Raising a lower bound with batches of operators: 7 electrons in 6 orbitals of the radical [CH]=C=NCl with its C1–C2 bond stretched to 1.40 Å

The radical C₂HClN (SMILES [CH]=C=NCl, with its heavy atoms numbered from the left), with its C1–C2 bond stretched from 1.22 to 1.40 Å. It lies in the xy plane. Bond lengths in Å: C2–N 1.27. We keep 7 electrons in 6 atom-centred combinations of ROHF/6-31G orbitals of the doublet, and freeze the other 30. They are 1 = pz(Cl), 2 = pz(C2), 3 = pz(N), 4 = p(C1), 5 = p(C2), 6 = pz(C1).

Let a_p and b_p remove an up and a down electron from orbital p, and E_pq = a_p†a_q + b_p†b_q. Then H = Σ h_pq E_pq + ½ Σ (pq|rs) (E_pq E_rs − δ_qr E_ps) is defined by these rounded integrals, with h_pq = h_qp and (pq|rs) = (qp|rs) = (rs|pq). Any others are set to zero. That can drop small repulsion integrals, apart from their mean field, which we add to h. With that and the rounding, this H is only a model of the active space. Energies are in millihartree.
h11 = −1981, h22 = −2300, h33 = −2238, h44 = −1983, h55 = −2268, h66 = −1958, h12 = 2, h13 = −83, h23 = −136, h26 = −114, h36 = 9, h45 = −113
(11|11) = 539, (11|22) = 193, (11|33) = 280, (11|44) = 138, (11|55) = 202, (11|66) = 132, (22|22) = 645, (22|33) = 354, (22|44) = 316, (22|55) = 562, (22|66) = 319, (33|33) = 728, (33|44) = 209, (33|55) = 351, (33|66) = 189, (44|44) = 578, (44|55) = 320, (44|66) = 526, (55|55) = 613, (55|66) = 309, (66|66) = 595
(13|13) = 2, (23|23) = 5, (25|25) = 33, (26|26) = 4, (34|34) = 2, (35|35) = 2, (45|45) = 5, (46|46) = 30
(11|26) = −2, (11|45) = −3, (22|23) = −9, (22|26) = −7, (22|45) = −9, (33|13) = −4, (33|16) = −2, (33|23) = −12, (33|26) = −9, (33|36) = 11, (33|45) = −20, (44|23) = −7, (44|26) = −5, (44|36) = 7, (44|45) = −7, (55|23) = −9, (55|26) = −6, (55|36) = 2, (55|45) = −9, (66|23) = −7, (66|26) = −5, (66|36) = 8, (66|45) = −6
(25|46) = 4, (26|45) = 3, (34|35) = −2

E₀ is the lowest energy of this finite-basis H for 7 electrons with total spin 1/2. ⟨H⟩ is linear in the moments γ_pq = ⟨E_pq⟩ and Γ(pq|rs) = ⟨E_pq E_rs⟩ − δ_qr γ_ps, the spin-free one- and two-electron reduced density matrices (RDMs). As H is real, we can take the state to be real, with γ_pq = γ_qp and Γ(pq|rs) = Γ(rs|pq) = Γ(qp|sr). Minimizing ⟨H⟩ over all values of the moments that meet a chosen set of necessary conditions is a semidefinite program, and gives a lower bound (the variational 2-RDM method, or bootstrap).

Our operators are the excitations E_pq, the triplet excitations M_pq = √6 b_p†a_q, the singlet pairs S_pq = b_q a_p + b_p a_q, the triplet pairs T_pq = √6 a_q a_p, the hole pairs S† and T†, and c_p = √2 a_p and c†. The square roots only clear fractions. Averaging a state over all directions of its spin leaves γ and Γ unchanged, so we always do so, for trial states too. Then γ and Γ determine the averages of our operators' products, through ⟨a_p†a_q⟩ = γ_pq/2, ⟨a_p†b_r†b_s a_q⟩ = [2Γ(pq|rs) + Γ(ps|rq)]/6 and ⟨a_p†a_r†a_s a_q⟩ = [Γ(pq|rs) − Γ(ps|rq)]/6, and the same with a and b exchanged.

The N-representability conditions that we impose are:
- Sum rules, two for the number of electrons and one for the total spin: Σ γ_pp = 7, Σ_r Γ(pq|rr) = 6γ_pq and Σ Γ(pq|qp) = −12.
- The square O†O has ⟨O†O⟩ ≥ 0 for every real combination O of the operators in a chosen basis, so that their moment matrix ⟨A†B⟩ is positive semidefinite. It has a block for each type of operator, and the constant 1 counts as type E. Complete blocks give the P (S, T), Q (S†, T†) and G (E, M) conditions.

For a cubic operator O, the three-body terms cancel in the anticommutator {O†, O} = O†O + OO†, which we take as its square. So ⟨{O†, O}⟩ ≥ 0 is one more condition on the same moments (Erdahl). Cubic operators in the basis get blocks of their own, with entries ⟨{A†, B}⟩. The blocks Ec and Ma hold the products E_pq c_r (spin 1/2) and M_pq a_r (spin 3/2), and if complete they give the T2 condition. Sc and Ta hold S_pq c_r (spin 1/2) and T_pq a_r (spin 3/2), and give T1. Not all are independent, as S_pq c_r + S_qr c_p + S_rp c_q = 0.

This H is small enough to diagonalize, so we do that first. To make a trial state, we take the main kets of the exact lowest state, and optimize and round their amplitudes. This trial state, which we don't normalize, gives an upper bound. In its kets, pq creates the singlet pair a_p†b_q† + a_q†b_p†, pp creates a_p†b_p†, and a lone p creates a_p†.
ψ = 100|11 23 45 6⟩ + 100|11 33 45 6⟩ − 85|11 22 44 3⟩ − 71|11 22 45 3⟩ + 65|11 33 44 6⟩ + 64|11 33 55 6⟩ + 63|11 23 44 6⟩ + 58|11 22 45 6⟩ − 56|11 26 45 3⟩ + 55|11 23 55 6⟩ + 54|11 33 44 2⟩ − 52|11 55 66 3⟩ − 51|11 45 66 3⟩ + 46|11 33 45 2⟩ − 42|11 26 44 3⟩ + 41|11 22 44 6⟩ − 36|11 26 55 3⟩ + 32|11 22 55 6⟩ − 28|11 22 55 3⟩ − 23|11 44 66 3⟩ + 20|11 33 55 2⟩ + 18|22 33 44 1⟩ + 18|26 33 45 1⟩ − 17|11 45 66 2⟩ − 17|11 55 66 2⟩ + 16|33 45 66 1⟩ − 15|12 33 45 6⟩ + 15|33 55 66 1⟩ + 14|11 23 46 5⟩ + 14|13 22 45 6⟩ + 14|22 33 45 1⟩ + 13|26 33 44 1⟩ − 12|12 33 44 6⟩ + 12|13 22 44 6⟩ + 10|11 25 34 6⟩ + 10|11 33 46 5⟩ + 10|26 33 55 1⟩ − 9|12 33 55 6⟩ − 8|11 44 66 2⟩ + 8|13 22 55 6⟩ + 8|33 44 66 1⟩ + 6|11 22 46 5⟩ + 6|11 22 66 3⟩ − 5|11 22 34 5⟩ + 5|11 44 55 3⟩ + 5|22 33 55 1⟩ + 5|23 45 66 1⟩ − 4|11 34 66 5⟩ + 4|16 22 44 3⟩ + 4|16 22 45 3⟩ + 4|23 55 66 1⟩ − 3|11 33 66 2⟩ − 3|13 45 66 2⟩ + 3|23 44 66 1⟩ + 3|25 33 46 1⟩ − 2|13 55 66 2⟩ + 2|14 26 33 5⟩ + 2|16 22 55 3⟩ + |22 33 45 6⟩ + |22 45 66 1⟩
Its energy is U ≈ −9382.992, and its correlation energy, counted from the determinant of its most occupied natural orbitals, is 87. The orbitals hold 1.96, 0.96, 1.18, 1.07, 0.93 and 0.91 electrons, each rounded separately. By the gap we mean U minus the lower bound, and by a gain or loss a rise or fall of the lower bound. We also use E₀ to judge our progress and decide when to stop.

We start with every linear and quadratic operator in the basis. The bound is then −9397.63.

For a large molecule, one solve for each operator is too slow, so here we add batches of up to 6. A candidate is an operator or small group that would give its block a negative eigenvalue at the minimizer, and its square is that of the lowest eigenvector. In each round we shortlist up to 80 candidates, by cheap estimates that use ψ. Choices are made before rounding, and ties or very near ties are broken arbitrarily. Gains, losses and computed bounds follow from the rounded gaps, so a very small gain or loss shows as zero. Moments, matrix entries, weights and other diagnostics are each rounded from unrounded values, so they can disagree in the last digits, or show as zero when small. Numbers are computed in floating point unless they are called proved. Proved bounds are rounded outwards, and the windows between them come from the printed numbers, as do percentages. By the minimizer we mean the optimal moments, taken near their analytic centre if they aren't unique.

If a square averages to −v at the minimizer, forcing it up to zero should raise the bound by about kv²/2, where k is its stiffness. A new operator often gains more than that, since it allows other squares too. One extra solve gives the stiffness of every square: 1/k = gᵀ(∇²Φ)⁻¹g, where g is the gradient of that average with respect to the independent moments, and Φ = −μ Σ log det is the interior-point solver's barrier, summed over the blocks and scalar inequalities, at the central path's point with μ = gap/200.

Candidates can overlap, if they push the minimizer the same way. With C_ij = g_iᵀ(∇²Φ)⁻¹g_j, the overlap of two is C_ij/√(C_ii C_jj), and a batch's joint estimate is the maximum of w·v − wᵀCw/2 over weights w ≥ 0. We fill batches in several ways: by violation per operator, by estimate per operator, by whatever adds most to the joint estimate per operator, and by estimate within each of the two most promising blocks, if that gives a full batch that is new. To offset the factors √6, we divide the violations in blocks Ma and Ta by 1.5 before comparing them. We then solve again for each batch and keep the best. The gains of single candidates and pairs are shown only for comparison, and the pairs are mostly those with the lowest and highest overlaps.

The dual solution is a certificate: it writes ⟨H⟩ as the bound plus nonnegative terms, such as weighted squares. A term's slack is its value in ψ, so the slacks add up to the gap and show where the bound, or ψ, falls short. In a tight certificate, an operator's square can therefore have a large weight only if the operator nearly annihilates ψ. A certificate's split into squares isn't unique, so squares that we quote in different places can come from different splits.

Round 1. The gap is 14.64.
Terms with most slack, taking at most one from each block: the square of E66 + 0.88 E44 − 0.87 E22 − 0.57 E55 + … with weight 91 has 3.1; the square of M22 − 0.8 M26 + 0.64 M33 − 0.59 M55 + … with weight 11 has 1.7.
The candidates in any of the batches:
add | lowest eigenvector of the enlarged matrix | eigenvalue −v | eigenvector's square in ψ | k | kv²/2 | gain
E34c5, E35c4 | 0.8 E34c5 − 0.7 E35c4 | −0.067 | 0.012 | 240 | 0.54 | 0.54
S34c5, S35c4 | 0.8 S34c5 − 0.7 S35c4 | −0.077 | 0.011 | 260 | 0.77 | 0.73
S34c5, S35c4, S46c5, S56c4 | 0.6 S34c5 − 0.5 S46c5 − 0.5 S35c4 + 0.4 S56c4 | −0.12 | 0.005 | 230 | 1.7 | 1.79
S46c5, S56c4 | 0.8 S46c5 − 0.6 S56c4 | −0.058 | 0.0082 | 350 | 0.59 | 0.65
T23a6 | T23a6 | −0.048 | 0.023 | 600 | 0.69 | 1.03
Some pairs of them:
one | other | overlap | gain from both
E34c5, E35c4 | S34c5, S35c4 | 0.92 | 0.73
E34c5, E35c4 | S34c5, S35c4, S46c5, S56c4 | 0.56 | 1.79
S34c5, S35c4 | S46c5, S56c4 | −0.22 | 1.79
S34c5, S35c4, S46c5, S56c4 | T23a6 | 0.18 | 2.27
The batches:
filled by | candidates | sum of estimates | joint estimate | gain
most violated | S34c5, S35c4; E34c5, E35c4; T23a6 | 2.00 | 1.1 | 1.44
highest estimates | T23a6; S34c5, S35c4, S46c5, S56c4 | 2.39 | 2.1 | 2.27
best joint estimate | T23a6; S46c5, S56c4; S34c5, S35c4 | 2.05 | 2.2 | 2.27
We keep S34c5, S35c4, S46c5, S56c4 and T23a6. To see why S46c5 and S56c4 go together, note that S46c5|11 23 45 6⟩ = S56c4|11 23 45 6⟩ and S46c5|11 23 46 5⟩ = −2 S56c4|11 23 45 6⟩. In ψ, |11 23 45 6⟩ and |11 23 46 5⟩ have amplitudes 100 and 14, so they cancel in S46c5 − 0.72 S56c4. Its square averages to 0.011 in ψ, against 0.48 for S46c5 alone. The new certificate has S56c4 in the square of S46c5 − 0.64 S56c4 − 0.03 S34c5 + …, with weight 14, and its cross terms with S56c4 supply 18 of the coefficient 30 of Γ(46|64) in ⟨H⟩.

Round 2. The gap is 12.37.
The off-diagonal moments that lower the minimizer's energy most, relative to ψ, are γ23 = 0.704 (0.700 in ψ; coefficient −272 in ⟨H⟩, counting every term with this moment), Γ(25|25) = −0.041 (−0.009 in ψ; coefficient 33 in ⟨H⟩), Γ(46|64) = −0.574 (−0.542 in ψ; coefficient 30 in ⟨H⟩) and Γ(46|46) = −0.037 (−0.011 in ψ; coefficient 30 in ⟨H⟩).
The candidates in any of the batches:
add | eigenvector | −v | in ψ | k | kv²/2 | gain
E24c5, E25c4 | 0.8 E25c4 − 0.6 E24c5 | −0.036 | 0.015 | 510 | 0.33 | 0.36
S55c2 | 0.7 S46c5 + 0.5 S34c5 − 0.4 S56c4 + 0.2 S55c2 + … | −0.014 | 0.010 | 1200 | 0.12 | 0.21
T12a3 | T23a6 − 0.2 T12a3 | −0.018 | 0.012 | 4000 | 0.65 | 0.51
T12a6 | T23a6 + 0.2 T12a6 | −0.023 | 0.0057 | 3300 | 0.87 | 0.69
T13a6 | T23a6 + 0.1 T13a6 | −0.018 | 0.0086 | 4300 | 0.70 | 0.51
T24a5 | T23a6 + 0.04 T24a5 | −0.000075 | 0.023 | 9000 | <0.01 | 0.00
T34a5 | 0.8 T23a6 + 0.6 T34a5 | −0.022 | 0.014 | 1300 | 0.31 | 0.37
T45a6 | 0.8 T23a6 − 0.6 T45a6 | −0.00070 | 0.016 | 840 | <0.01 | 0.00
Some pairs of them:
one | other | overlap | gain from both
T12a3 | T13a6 | 0.90 | 0.53
T12a6 | T13a6 | 0.86 | 0.69
T13a6 | T45a6 | 0.01 | 0.64
T34a5 | T45a6 | −0.51 | 0.55
The batches:
filled by | candidates | sum of estimates | joint estimate | gain
most violated | E24c5, E25c4; T12a6; T34a5; S55c2; T12a3 | 2.28 | 1.7 | 1.49
highest estimates | T12a6; T13a6; T12a3; T34a5; E24c5, E25c4 | 2.86 | 1.6 | 1.42
best joint estimate | T12a6; T34a5; T45a6; S55c2; E24c5, E25c4 | 1.63 | 1.8 | 1.58
block Ta only | T12a6; T13a6; T12a3; T34a5; T45a6; T24a5 | 2.53 | 1.4 | 1.54
We keep E24c5, E25c4, S55c2, T12a6, T34a5 and T45a6.

Round 3. The gap is 10.79.
Slack in each block or other part of the certificate, leaving out any that rounds to zero: E 6.6, M 1.1, S 0.6, S† 1.9, T 0.1, Ec 0.2, Sc 0.2, Ta 0.1.
Terms with most slack: the square of E66 + 0.65 E44 + 0.45 E26 − 1.05 + … with weight 155 has 2.7; the square of S36† − 0.59 S66† − 0.23 S16† − 0.23 S26† + … with weight 37 has 1.0; the square of M13 + 0.7 M23 + 0.7 M54 − 0.7 M45 + … with weight 8.8 has 0.6.
The candidates in any of the batches:
add | eigenvector | −v | in ψ | k | kv²/2 | gain
E34c4 | 0.8 E25c4 − 0.5 E24c5 + 0.3 E34c4 | −0.014 | 0.017 | 1000 | 0.10 | 0.22
E35c5 | 0.8 E25c4 − 0.5 E24c5 + 0.2 E35c5 | −0.011 | 0.017 | 1000 | 0.06 | 0.15
S23c4, S26c4, S66c4, S66c5 | 0.7 S66c5 − 0.6 S26c4 + 0.3 S66c4 + 0.08 S23c4 | −0.048 | 0.032 | 240 | 0.28 | 0.34
S44c3 | 0.8 S46c5 − 0.5 S56c4 + 0.3 S35c4 + 0.07 S44c3 + … | −0.0055 | 0.010 | 1400 | 0.02 | 0.05
S44c5, S55c4, S66c5 | 0.8 S44c5 − 0.6 S55c4 + 0.1 S66c5 | −0.034 | 0.0061 | 340 | 0.20 | 0.25
S55c3 | 0.8 S34c5 − 0.5 S35c4 + 0.2 S55c2 + 0.1 S55c3 + … | −0.013 | 0.011 | 750 | 0.06 | 0.11
T12a4, T23a4, T34a6, T35a6 | 0.9 T23a4 − 0.5 T35a6 − 0.1 T34a6 + 0.09 T12a4 | −0.039 | 0.025 | 560 | 0.43 | 0.51
T14a5 | 0.9 T45a6 + 0.4 T14a5 − 0.1 T34a5 − 0.1 T23a6 + … | −0.00022 | 0.0058 | 1900 | <0.01 | 0.00
T24a5 | 0.6 T24a5 + 0.5 T34a5 + 0.5 T23a6 + 0.2 T45a6 + … | −0.019 | 0.0062 | 300 | 0.05 | 0.07
Some pairs of them:
one | other | overlap | gain from both
E34c4 | E35c5 | 0.69 | 0.26
E34c4 | S55c3 | −0.13 | 0.32
E35c5 | S23c4, S26c4, S66c4, S66c5 | 0.15 | 0.40
S23c4, S26c4, S66c4, S66c5 | T12a4, T23a4, T34a6, T35a6 | 0.66 | 0.53
The batches:
filled by | candidates | sum of estimates | joint estimate | gain
most violated | E34c4; S55c3; T24a5; S44c5, S55c4, S66c5 | 0.41 | 0.37 | 0.51
highest estimates | T12a4, T23a4, T34a6, T35a6; E34c4; E35c5 | 0.59 | 0.52 | 0.66
best joint estimate | T12a4, T23a4, T34a6, T35a6; E34c4; S55c3 | 0.59 | 0.63 | 0.75
block Ta only | T12a4, T23a4, T34a6, T35a6; T24a5; T14a5 | 0.48 | 0.47 | 0.59
block Sc only | S23c4, S26c4, S66c4, S66c5; S55c3; S44c3 | 0.36 | 0.35 | 0.48
We keep E34c4, S55c3, T12a4, T23a4, T34a6 and T35a6.

Round 4. The gap is 10.04.
The candidates in any of the batches:
add | eigenvector | −v | in ψ | k | kv²/2 | gain
E65c5 | 0.8 E25c4 − 0.4 E24c5 + 0.4 E34c4 + 0.2 E65c5 | −0.0054 | 0.0086 | 2400 | 0.03 | 0.08
S14c5 | 0.8 S34c5 − 0.5 S35c4 + 0.2 S55c2 − 0.05 S14c5 + … | −0.0014 | 0.0045 | 2900 | <0.01 | 0.02
S22c5, S23c4, S44c5, S66c5 | 0.9 S44c5 − 0.3 S22c5 + 0.2 S66c5 + 0.2 S23c4 | −0.029 | 0.026 | 310 | 0.13 | 0.15
S24c5 | 0.8 S34c5 − 0.5 S35c4 + 0.2 S46c5 + 0.07 S24c5 + … | −0.0017 | 0.0086 | 1900 | <0.01 | 0.01
S44c1 | 0.8 S34c5 − 0.5 S35c4 + 0.2 S55c2 + 0.03 S44c1 + … | −0.0013 | 0.0051 | 3500 | <0.01 | 0.02
S44c5, S55c4 | 0.7 S44c5 − 0.7 S55c4 | −0.017 | 0.0033 | 260 | 0.04 | 0.05
T13a4 | 0.9 T23a4 − 0.5 T35a6 − 0.1 T34a6 + 0.07 T13a4 + … | −0.0050 | 0.019 | 6300 | 0.08 | 0.10
T13a5 | 0.9 T23a4 − 0.5 T35a6 − 0.1 T34a6 + 0.08 T13a5 + … | −0.0054 | 0.020 | 6100 | 0.09 | 0.11
T14a6 | 0.8 T23a4 − 0.5 T35a6 + 0.1 T12a4 + 0.09 T14a6 + … | −0.0069 | 0.018 | 6000 | 0.14 | 0.15
T15a6 | 0.8 T23a4 − 0.5 T35a6 + 0.2 T12a4 + 0.1 T15a6 + … | −0.0077 | 0.017 | 6100 | 0.18 | 0.17
T23a5 | 0.8 T23a4 − 0.5 T35a6 − 0.2 T23a5 + 0.06 T12a4 + … | −0.013 | 0.024 | 1300 | 0.11 | 0.18
T23a5, T25a6 | 0.7 T23a4 − 0.4 T23a5 − 0.4 T35a6 + 0.3 T25a6 + … | −0.022 | 0.041 | 460 | 0.11 | 0.23
T24a5 | 0.6 T24a5 + 0.5 T34a5 + 0.5 T23a6 + 0.4 T45a6 + … | −0.013 | 0.0063 | 350 | 0.03 | 0.06
Some pairs of them:
one | other | overlap | gain from both
E65c5 | T23a5, T25a6 | −0.08 | 0.33
S14c5 | S44c1 | 0.93 | 0.02
S24c5 | T23a5 | −0.32 | 0.24
T14a6 | T15a6 | 0.95 | 0.18
The batches:
filled by | candidates | sum of estimates | joint estimate | gain
most violated | T24a5; S44c5, S55c4; T23a5; E65c5; T15a6 | 0.39 | 0.30 | 0.48
highest estimates | T15a6; T14a6; T23a5; T13a5; T13a4; E65c5 | 0.63 | 0.26 | 0.44
best joint estimate | T15a6; T23a5, T25a6; E65c5; T24a5; S24c5 | 0.35 | 0.34 | 0.58
block Ta only | T15a6; T14a6; T23a5; T13a5; T13a4; T24a5 | 0.63 | 0.24 | 0.37
block Sc only | S22c5, S23c4, S44c5, S66c5; S44c1; S14c5 | 0.13 | 0.13 | 0.17
We keep E65c5, S24c5, T15a6, T23a5, T24a5 and T25a6. The new certificate has E65c5 in the square of E25c4 − 0.56 E24c5 + 0.44 E34c4 + 0.21 E65c5, with weight 12.

Round 5. The gap is 9.46.
The candidates in any of the batches:
add | eigenvector | −v | in ψ | k | kv²/2 | gain
E46c4 | 0.8 E25c4 − 0.5 E24c5 + 0.3 E34c4 − 0.05 E46c4 + … | −0.0035 | 0.0086 | 3400 | 0.02 | 0.06
E52c4 | 0.8 E25c4 − 0.5 E24c5 + 0.3 E34c4 + 0.05 E52c4 + … | −0.0030 | 0.0087 | 3900 | 0.02 | 0.05
E56c5 | 0.8 E25c4 − 0.5 E24c5 + 0.3 E34c4 + 0.04 E56c5 + … | −0.0033 | 0.0080 | 3600 | 0.02 | 0.06
S22c3, S26c3, S66c2 | 0.8 S66c2 − 0.3 S26c3 − 0.3 S46c5 + 0.2 S22c3 + … | −0.037 | 0.025 | 550 | 0.38 | 0.44
S25c4 | 0.6 S34c5 + 0.5 S25c4 − 0.4 S35c4 − 0.3 S24c5 + … | −0.0014 | 0.010 | 180 | <0.01 | 0.00
S26c4, S44c5 | S44c5 + 0.1 S26c4 | −0.0062 | 0.0080 | 360 | 0.01 | 0.00
S44c2 | 0.7 S34c5 + 0.5 S46c5 − 0.3 S35c4 + 0.2 S44c2 + … | −0.0053 | 0.013 | 1300 | 0.02 | 0.04
Some pairs of them:
one | other | overlap | gain from both
E46c4 | E56c5 | 0.99 | 0.08
E52c4 | E56c5 | 0.96 | 0.08
S22c3, S26c3, S66c2 | S25c4 | −0.09 | 0.49
S26c4, S44c5 | S44c2 | −0.05 | 0.06
The batches:
filled by | candidates | sum of estimates | joint estimate | gain
most violated | S22c3, S26c3, S66c2; S44c2; E46c4; E56c5 | 0.44 | 0.38 | 0.49
highest estimates | S22c3, S26c3, S66c2; E46c4; E56c5; S44c2 | 0.44 | 0.38 | 0.49
best joint estimate | S22c3, S26c3, S66c2; E52c4; S25c4; S44c2 | 0.42 | 0.39 | 0.52
block Sc only | S22c3, S26c3, S66c2; S44c2; S26c4, S44c5 | 0.41 | 0.38 | 0.46
We keep E52c4, S22c3, S25c4, S26c3, S44c2 and S66c2. The new certificate has E52c4 in the square of E25c4 − 0.53 E24c5 + 0.44 E34c4 + 0.05 E52c4 + …, with weight 4.4.

Round 6. The gap is 8.94.
Off the diagonal, the energy is lowered most by γ23 = 0.7028 (0.6997 in ψ; coefficient −272 in ⟨H⟩), Γ(25|25) = −0.028 (−0.009 in ψ; coefficient 33 in ⟨H⟩), Γ(26|54) = 0.32 (0.40 in ψ; coefficient 6 in ⟨H⟩) and Γ(36|44) = −0.066 (−0.046 in ψ; coefficient 14 in ⟨H⟩).
The candidates in any of the batches:
add | eigenvector | −v | in ψ | k | kv²/2 | gain
E14c4 | 0.8 E25c4 − 0.4 E24c5 + 0.4 E34c4 − 0.07 E14c4 + … | −0.0013 | 0.0078 | 1800 | <0.01 | 0.01
E15c5 | 0.8 E25c4 − 0.4 E24c5 + 0.4 E34c4 − 0.05 E15c5 + … | −0.0012 | 0.0078 | 1800 | <0.01 | 0.01
E34c5 | 0.8 E25c4 − 0.4 E24c5 + 0.4 E34c4 + 0.05 E34c5 + … | −0.0017 | 0.0078 | 1800 | <0.01 | 0.01
E35c5 | 0.8 E25c4 − 0.4 E24c5 + 0.3 E65c5 + 0.2 E35c5 + … | −0.0036 | 0.010 | 1700 | 0.01 | 0.03
E54c2 | 0.8 E25c4 − 0.4 E24c5 + 0.3 E34c4 + 0.04 E54c2 + … | −0.0026 | 0.0089 | 1800 | 0.01 | 0.02
E64c4 | 0.7 E25c4 − 0.5 E24c5 + 0.3 E65c5 − 0.2 E64c4 + … | −0.0022 | 0.0052 | 1500 | <0.01 | 0.02
S13c2, S23c6, S33c2 | 0.7 S33c2 − 0.4 S66c2 − 0.4 S23c6 − 0.2 S13c2 + … | −0.022 | 0.018 | 1100 | 0.27 | 0.57
S13c2, S33c2, S36c2 | 0.7 S33c2 + 0.4 S36c2 − 0.3 S66c2 + 0.3 S26c3 + … | −0.020 | 0.015 | 1600 | 0.32 | 0.57
S14c5 | 0.8 S34c5 − 0.4 S35c4 − 0.2 S25c4 − 0.07 S14c5 + … | −0.0029 | 0.0080 | 3400 | 0.01 | 0.04
S44c6 | 0.8 S25c4 − 0.5 S24c5 + 0.2 S55c3 + 0.1 S44c6 + … | −0.0071 | 0.0061 | 1700 | 0.04 | 0.10
S55c6 | 0.7 S25c4 + 0.5 S34c5 − 0.3 S35c4 + 0.1 S55c6 + … | −0.0033 | 0.013 | 1800 | 0.01 | 0.04
Some pairs of them:
one | other | overlap | gain from both
E14c4 | E15c5 | 0.99 | 0.01
E15c5 | E34c5 | 0.97 | 0.02
E35c5 | S13c2, S33c2, S36c2 | −0.03 | 0.60
S13c2, S33c2, S36c2 | S55c6 | 0.09 | 0.60
The batches:
filled by | candidates | sum of estimates | joint estimate | gain
most violated | S13c2, S23c6, S33c2; S44c6; E35c5; S55c6 | 0.33 | 0.30 | 0.76
highest estimates | S13c2, S33c2, S36c2; S44c6; S14c5; E35c5 | 0.38 | 0.35 | 0.73
best joint estimate | S13c2, S33c2, S36c2; S44c6; S14c5; E35c5 | 0.38 | 0.35 | 0.73
block Sc only | S13c2, S33c2, S36c2; S44c6; S14c5; S55c6 | 0.38 | 0.35 | 0.83
block Ec only | E35c5; E54c2; E64c4; E34c5; E14c4; E15c5 | 0.02 | 0.01 | 0.19
We keep S13c2, S14c5, S33c2, S36c2, S44c6 and S55c6.

Round 7. The gap is 8.11.
The candidates in any of the batches:
add | eigenvector | −v | in ψ | k | kv²/2 | gain
S12c3 | 0.6 S33c2 + 0.6 S36c2 − 0.3 S66c2 − 0.07 S12c3 + … | −0.0033 | 0.010 | 9600 | 0.05 | 0.14
S12c6 | 0.8 S66c2 − 0.4 S26c3 − 0.4 S33c2 − 0.08 S12c6 + … | −0.0031 | 0.014 | 6600 | 0.03 | 0.09
S13c6 | 0.6 S33c2 − 0.5 S66c2 + 0.5 S36c2 + 0.06 S13c6 + … | −0.0023 | 0.010 | 16000 | 0.04 | 0.11
S16c2 | 0.9 S36c2 − 0.2 S16c2 + 0.2 S33c2 − 0.2 S26c3 + … | −0.012 | 0.0050 | 610 | 0.04 | 0.14
S16c3 | 0.8 S36c2 + 0.5 S33c2 − 0.2 S46c5 − 0.1 S16c3 + … | −0.0058 | 0.0088 | 2400 | 0.04 | 0.15
S22c1 | 0.8 S36c2 + 0.3 S66c2 + 0.3 S33c2 + 0.1 S22c1 + … | −0.0059 | 0.013 | 990 | 0.02 | 0.08
S22c6 | 0.6 S22c3 + 0.5 S22c6 + 0.3 S55c6 + 0.3 S24c5 + … | −0.016 | 0.027 | 480 | 0.06 | 0.12
S23c1 | 0.6 S33c2 + 0.6 S36c2 − 0.3 S66c2 + 0.07 S23c1 + … | −0.0034 | 0.010 | 9300 | 0.05 | 0.14
S26c1 | 0.7 S66c2 + 0.5 S36c2 − 0.4 S26c3 + 0.1 S26c1 + … | −0.0054 | 0.015 | 1200 | 0.02 | 0.07
S33c6 | 0.6 S66c2 − 0.5 S36c2 − 0.5 S33c2 − 0.1 S33c6 + … | −0.0028 | 0.0081 | 4400 | 0.02 | 0.04
S44c3 | 0.7 S25c4 + 0.4 S35c4 − 0.3 S66c2 + 0.2 S44c3 + … | −0.011 | 0.018 | 720 | 0.04 | 0.13
S66c3 | 0.7 S33c2 + 0.6 S36c2 − 0.2 S13c2 + 0.2 S66c3 + … | −0.0046 | 0.016 | 3300 | 0.03 | 0.08
T12a3, T13a6 | T23a6 + 0.2 T34a5 + 0.2 T12a6 − 0.08 T12a3 + … | −0.00035 | 0.0042 | 24000 | <0.01 | 0.01
T12a5, T14a6 | 0.8 T23a4 − 0.4 T35a6 − 0.2 T23a5 − 0.1 T34a6 + … | −0.00023 | 0.021 | 11000 | <0.01 | 0.00
T14a5 | T23a6 + 0.2 T34a5 + 0.2 T12a6 − 0.022 T14a5 + … | −0.000011 | 0.0035 | 33000 | <0.01 | 0.00
T24a6 | 0.8 T23a4 − 0.4 T35a6 − 0.2 T23a5 − 0.014 T24a6 + … | −0.000026 | 0.022 | 10000 | <0.01 | 0.00
Some pairs of them:
one | other | overlap | gain from both
S12c3 | S23c1 | 1.00 | 0.14
S33c6 | S66c3 | −0.47 | 0.53
S44c3 | T14a5 | −0.01 | 0.13
T12a5, T14a6 | T24a6 | 0.94 | 0.00
The batches:
filled by | candidates | sum of estimates | joint estimate | gain
most violated | S22c6; S16c2; S44c3; S22c1; S16c3; S26c1 | 0.22 | 0.12 | 0.84
highest estimates | S22c6; S12c3; S23c1; S13c6; S44c3; S16c2 | 0.28 | 0.15 | 0.76
best joint estimate | S22c6; S66c3; S33c6; S16c2; S44c3; S12c6 | 0.22 | 0.22 | 1.42
block Ta only | T12a3, T13a6; T12a5, T14a6; T24a6; T14a5 | 0.00 | <0.01 | 0.01
We keep S12c6, S16c2, S22c6, S33c6, S44c3 and S66c3.

With 41 operators added, the bound is −9389.68 and the gap is 6.69. We stop here, because none of the batches that we try next would close even a twentieth of the gap.

To judge what completing one block would gain, we can add up kv²/2 over the negative eigenvectors that it would have at the last minimizer:
block | lowest eigenvalue | Σ kv²/2 | gain
Ec | −0.062 | 7.9 | 3.86
Ma | −0.027 | 0.62 | 0.59
Sc | −0.077 | 2.1 | 2.47
Ta | −0.00051 | <0.01 | 0.00
Completing every cubic block would leave a gap of 2.696.

Call an orbital full if it holds over 1.5 electrons in ψ, empty if under 0.5, and otherwise half-full. This is what the bound loses when a whole class of operators is taken out of the basis, leaving aside the constant and any linear operators:
block | takes electrons from | puts them into | operators | loss
Ec | half-full, half-full | half-full | 5 | 0.00
Sc | full, half-full, half-full | – | 4 | 1.06
Sc | half-full, half-full, half-full | – | 20 | 3.83
Ta | full, half-full, half-full | – | 3 | 0.53
Ta | half-full, half-full, half-full | – | 9 | 0.88

The sum-of-squares certificate for the conditions that we chose, rounded to rational numbers and verified in exact arithmetic, proves E₀ ≥ −9389.69. These are some of its main squares:
weight | operator | slack
28 | S36c2 + 0.57 S33c2 − 0.44 S35c4 − 0.44 S66c2 + … | 0.4
19 | S25c4 − 0.49 S24c5 − 0.44 S22c6 − 0.32 S22c3 + … | 0.2
11 | S22c6 + 0.77 S22c3 + 0.6 S33c2 + 0.44 S34c5 + … | 0.1
10 | S46c5 − 0.74 S66c2 + 0.55 S34c5 − 0.54 S56c4 + … | 0.2
5.7 | T23a4 − 0.5 T35a6 − 0.38 T23a5 + 0.28 T25a6 + … | 0.2
1.8 | S33c2 − 0.99 S34c5 + 0.75 S26c3 − 0.73 S66c2 + … | 0.1

With the trial state, we have proved −9389.69 ≤ E₀ ≤ −9382.99, a window of 6.70, or 7.7% of ψ's correlation energy. Our earlier diagonalization gave E₀ ≈ −9383.33, so the lower bound is off by 6.36 and the upper by 0.34.